Nine electrons in a three-dimensional parabolic dot

N = 9 electrons have H = Σ½(pᵢ² + rᵢ²) + ΣV(rᵢⱼ) on ℝ³, in oscillator units, with V = 2/r for each of 36 pair distances r. This is Hooke's atom with ω = 1/4 in atomic units. E is the ground-state energy.

Bounds are rounded outwards (lower ones down, upper ones up), and the constants in the Onsager bound in the safe direction. Gaps come from the printed numbers.

Filling shells gives 2 × 1.5 + 6 × 2.5 + 1 × 3.5 = 21.5 for V = 0, of which 20 is internal. Keeping fractions x of the internal kinetic energy and y of the trap leaves 20√(xy).

Tangent: convexity in r² gives 1/r ≥ 3/(2 × 3) − r²/(2 × 3³). Over 36 pairs that uses 9 × 2/3³ = 0.66667 of the trap, so E ≥ 1.5 + 20√0.33333 + 108/3, at least 49.04.

Pairs: give them 0.7 of the kinetic energy and 0.91 of the trap, as 1.4p²/9 + 0.91r²/18 + 2/r each. Its levels are certified to be at least 1.2673 if even and 1.3108 if odd, and the Young diagram [2⁴,1] allows the most even pairs, (36 − 12)/2 = 12. So E ≥ 1.5 + 20√(0.3 × 0.09) + 12 × 1.2673 + 24 × 1.3108 ≥ 51.45. Giving them everything, as Hall and Post do, yields 51.45.

Onsager: centre a countercharge 9 on the centre of mass, ρ = 0, filling a ball of radius 2.95. Its potential is at least 13.5(1 − ρ²/26.1075)/2.95, and its self-energy is 48.6/2.95. Spreading each electron in a ball of radius 2.95/∛9 costs at most 0.9∛9/2.95. As field energy is positive, ΣV + 0.70115 × ½Σρᵢ² ≥ 2 × (24.711 − 5.712) up to rounding, so E ≥ 1.5 + 20√0.29885 + 37.998, at least 50.43.

From above, average the C(12, 1) determinants of least quanta at internal frequency Ω. By relative quanta q, with 1/r in units of √(Ω/2π):
q | pairs | ⟨1/r⟩ | product
0 | 63/8 | 2 | 15.750
1 | 177/8 | 4/3 | 29.500
2 | 33/8 | 7/6 | 4.813
3 | 15/8 | 1 | 1.875
The sum is 51.938, so the energy is 1.5 + 10(Ω + 1/Ω) + 41.441√Ω, and Ω = 0.51 gives E ≤ 55.81.

Relative to the shift 55.81 − 21.5, the gaps are 20% for the tangent, 13% for pairs and 16% for Onsager, so 51.45 ≤ E ≤ 55.81.

For other N:
N | free | tangent point | tangent bound | radius | Onsager | Ω | upper
4 | 8 | 2.5 | 13.24 | 2.5 | 12.98 | 0.64 | 14.68
8 | 18 | 2.85 | 40.14 | 2.85 | 40.98 | 0.51 | 45.54
10 | 25 | 3.05 | 58.52 | 3.05 | 60.56 | 0.5 | 66.76
18 | 53 | 3.6 | 153.61 | 3.55 | 164.62 | 0.41 | 177.36